Conserved strings in an Ising–XXZ model on a star with three arms

Each site has a spin ½ with Pauli matrices X, Y, Z, and a string is a product of these. Find the lowest eigenvalue E₀, and the next, of
  (a) H = −4Z₁Z₂ − 4Z₁Z₃ − 4Z₁Z₄ + X₁X₂ + Y₁Y₂
  (b) H = −Z₁Z₂ − Z₁Z₃ − Z₁Z₄ + 3X₁X₂ + 3Y₁Y₂
  (c) H = 2Z₁Z₂ + 2Z₁Z₃ + 3Z₁Z₄ + 3X₁X₂ + 3Y₁Y₂
  (d) H = −Z₁Z₂ − Z₁Z₃ − Z₁Z₄ + X₁X₂ + Y₁Y₂

Lower bounds are rounded down. Percentages come from the rounded numbers as printed.

(a) A sum Σ aP of mutually anticommuting strings squares to Σ a², so it is at least −√(Σ a²). Splitting the terms into such groups,
  X₁X₂ − 4Z₁Z₃ ≥ −√(1 + 16) = −√17
  Y₁Y₂ − 4Z₁Z₄ ≥ −√(1 + 16) = −√17
  −4Z₁Z₂ ≥ −4
and E₀ ≥ −4 − 2√17 ≥ −12.2463.

The independent strings q₁ = Z₁Z₂ and q₂ = Z₃Z₄ commute with each other and with every term, so each can be set to ±1. Since Z₁Z₄ = q₂·Z₁Z₃, Y₁Y₂ = −q₁·X₁X₂, Z₁Z₂ = q₁,
  H = −4q₁ + (−4 − 4q₂)Z₁Z₃ + (1 − q₁)X₁X₂.
Here Z₁Z₃ and X₁X₂ anticommute. In a sector their sum is traceless, and gives a square root with either sign.

Each row is a sector. Its lowest level is the constant, if any, minus the length of each vector of coefficients.
q₁ q₂ | constant | coefficients of Z₁Z₃, X₁X₂ | lowest level
+ + | −4 | (−8, 0) | −12
+ − | −4 | (0, 0) | −4
− + | 4 | (−8, 2) | 4 − 2√17 ≈ −4.246
− − | 4 | (0, 2) | 2

Each choice of the q's and of the roots' signs holds two states. So E₀ = −12, with two states. The next level is 4 − 2√17, and the gap is 16 − 2√17 ≈ 7.7538. The first bound was 2.1% too low.

(b) Grouping the terms,
  3X₁X₂ − Z₁Z₃ ≥ −√(9 + 1) = −√10
  3Y₁Y₂ − Z₁Z₄ ≥ −√(9 + 1) = −√10
  −Z₁Z₂ ≥ −1
and E₀ ≥ −1 − 2√10 ≥ −7.3246.

As before,
  H = −q₁ + (−1 − q₂)Z₁Z₃ + (3 − 3q₁)X₁X₂.

q₁ q₂ | constant | coefficients of Z₁Z₃, X₁X₂ | lowest level
+ + | −1 | (−2, 0) | −3
+ − | −1 | (0, 0) | −1
− + | 1 | (−2, 6) | 1 − 2√10 ≈ −5.325
− − | 1 | (0, 6) | −5

Each choice of the q's and of the roots' signs holds two states. So E₀ = 1 − 2√10 ≈ −5.3246, with two states. The next level is −5, and the gap is −6 + 2√10 ≈ 0.3246. The first bound was 38% too low.

(c) Grouping the terms,
  3X₁X₂ + 2Z₁Z₃ ≥ −√(9 + 4) = −√13
  3Y₁Y₂ + 3Z₁Z₄ ≥ −√(9 + 9) = −3√2
  2Z₁Z₂ ≥ −2
and E₀ ≥ −2 − 3√2 − √13 ≥ −9.8482.

As before,
  H = 2q₁ + (2 + 3q₂)Z₁Z₃ + (3 − 3q₁)X₁X₂.

q₁ q₂ | constant | coefficients of Z₁Z₃, X₁X₂ | lowest level
+ + | 2 | (5, 0) | −3
+ − | 2 | (−1, 0) | 1
− + | −2 | (5, 6) | −2 − √61 ≈ −9.810
− − | −2 | (−1, 6) | −2 − √37 ≈ −8.083

Each choice of the q's and of the roots' signs holds two states. So E₀ = −2 − √61 ≈ −9.8102, with two states. The next level is −2 − √37, and the gap is −√37 + √61 ≈ 1.7275. The first bound was 0.39% too low.

(d) Grouping the terms,
  X₁X₂ − Z₁Z₃ ≥ −√(1 + 1) = −√2
  Y₁Y₂ − Z₁Z₄ ≥ −√(1 + 1) = −√2
  −Z₁Z₂ ≥ −1
and E₀ ≥ −1 − 2√2 ≥ −3.8285.

As before,
  H = −q₁ + (−1 − q₂)Z₁Z₃ + (1 − q₁)X₁X₂.

q₁ q₂ | constant | coefficients of Z₁Z₃, X₁X₂ | lowest level
+ + | −1 | (−2, 0) | −3
+ − | −1 | (0, 0) | −1
− + | 1 | (−2, 2) | 1 − 2√2 ≈ −1.828
− − | 1 | (0, 2) | −1

Each choice of the q's and of the roots' signs holds two states. So E₀ = −3, with two states. The next level is 1 − 2√2, and the gap is 4 − 2√2 ≈ 1.1716. The first bound was 28% too low.